Two electrons in an oblate quantum dot

Two electrons in a trap with frequencies 1, 1 and 1.5 have the relative Hamiltonian H = p² + ¼[x² + y² + 2.25z²] + λ/r on ℝ³, in oscillator units, with λ = 14. E₁ ≤ E₂ ≤ … are its singlet levels that are odd in z, with angular momentum 1 about that axis.

Bounds, including ρ, are rounded outwards (lower ones down, upper ones up). Gaps come from the printed numbers.

At λ = 0, the levels 1.5(i + ½) + (j + 1), with i odd and j = 1, 3, …, begin with 4.25 at (1, 1), 6.25 at (1, 3), 7.25 at (3, 1), 8.25 at (1, 5), 9.25 at (3, 3), 10.25 at (1, 7), 10.25 at (5, 1), 11.25 at (3, 5), 12.25 at (1, 9), 12.25 at (5, 3) and 13.25 at (3, 7). The tangent 14/r ≥ 21/3.3 − 7r²/3.3³ takes 0.7791 off each squared trap frequency, leaving modes 1.2128 and 0.4700. So E₁ ≥ 9.122 from 6.3636 + 1.5 × 1.2128 + 2 × 0.4700 and E₂ ≥ 10.062 from 6.3636 + 1.5 × 1.2128 + 4 × 0.4700.

Trial functions are rᵏ Y(l, m = 1) exp(−0.3r²), with θ the angle from the z axis and |l| ≤ k ≤ D. H sends rᵏ to [l(l + 1) − k(k + 1)]rᵏ⁻² + λrᵏ⁻¹ + (1.2k + 1.8)rᵏ + (−0.11 + 0.3125 cos²θ)rᵏ⁺², and between l = 2, 4 and 6, cos²θ has diagonal 3/7, 37/77, 27/55 and couplings √(8/147) and √(280/4719).

Levels rise with λ, and if Eₙ₊₁ ≥ ρ, a state with mean η < ρ and variance σ² proves Eₙ ≥ η − σ²/(ρ − η). So start from E₁₁ ≥ 13.25, and raise λ while the Ritz value of E₁₀ (D = 28) stays under that.
λ | Ritz values just below η | η − σ²/(ρ − η) | from here on
3 | 11.19, 11.29, 12.16, 13.12 | 13.1806 − (3.2×10⁻¹²)/(13.25 − 13.1806) | E₁₀ ≥ 13.18
3 | 10.25, 11.19, 11.29, 12.16 | 13.1208 − (4.9×10⁻¹²)/(13.18 − 13.1208) | E₉ ≥ 13.12
6 | 10.26, 11.20, 12.11, 12.29 | 13.0406 − (2.4×10⁻¹³)/(13.12 − 13.0406) | E₈ ≥ 13.04
8.25 | 10.24, 10.98, 11.90, 12.77 | 13.0063 − (6.3×10⁻¹⁴)/(13.04 − 13.0063) | E₇ ≥ 13.006
8.75 | 9.39, 10.40, 11.13, 12.05 | 12.9187 − (5.5×10⁻¹³)/(13.006 − 12.9187) | E₆ ≥ 12.918
11.5 | 8.73, 10.28, 11.29, 11.97 | 12.8674 − (7.7×10⁻¹⁵)/(12.918 − 12.8674) | E₅ ≥ 12.867
14 | 9.55, 11.07, 12.06 | 12.7110 − (3.3×10⁻¹⁴)/(12.867 − 12.7110) | E₄ ≥ 12.71

At λ = 14, take ρ = 12.71. On the lowest three Ritz vectors, each negative eigenvalue μ of H − ρ against (H − ρ)² gives one of Lehmann's lower bounds ρ + 1/μ, from E₃ down. E₁'s gap is relative to its Coulomb shift 5.30.
D | functions | E₃ | E₂ | E₁ | σ² for E₁ | gap | time
4 | 4 | [10.12, 12.67] | [9.04, 12.06] | [−50.86, 9.71] | 0.49 | 1143% | 8 ms
6 | 9 | [11.57, 12.15] | [10.81, 11.24] | [9.536, 9.564] | 0.067 | 0.53% | 10 ms
8 | 16 | [11.988, 12.074] | [11.022, 11.085] | [9.5490, 9.5509] | 0.0053 | 0.036% | 10 ms
12 | 36 | [12.06269, 12.06331] | [11.06537, 11.06572] | [9.5500931, 9.5500964] | 1.0×10⁻⁵ | 6.2×10⁻⁵% | 20 ms
16 | 64 | [12.0632661, 12.0632676] | [11.06565851, 11.06565906] | [9.550095478, 9.550095482] | 8.7×10⁻⁹ | 7.5×10⁻⁸% | 40 ms
For E₁ alone, ρ = 10.062 would have served too. E₁'s trial state has weights 0.8107, 0.1742, 0.0143, 0.0007 in l = 2, 4, 6, 8, and under 0.0001 in each other l.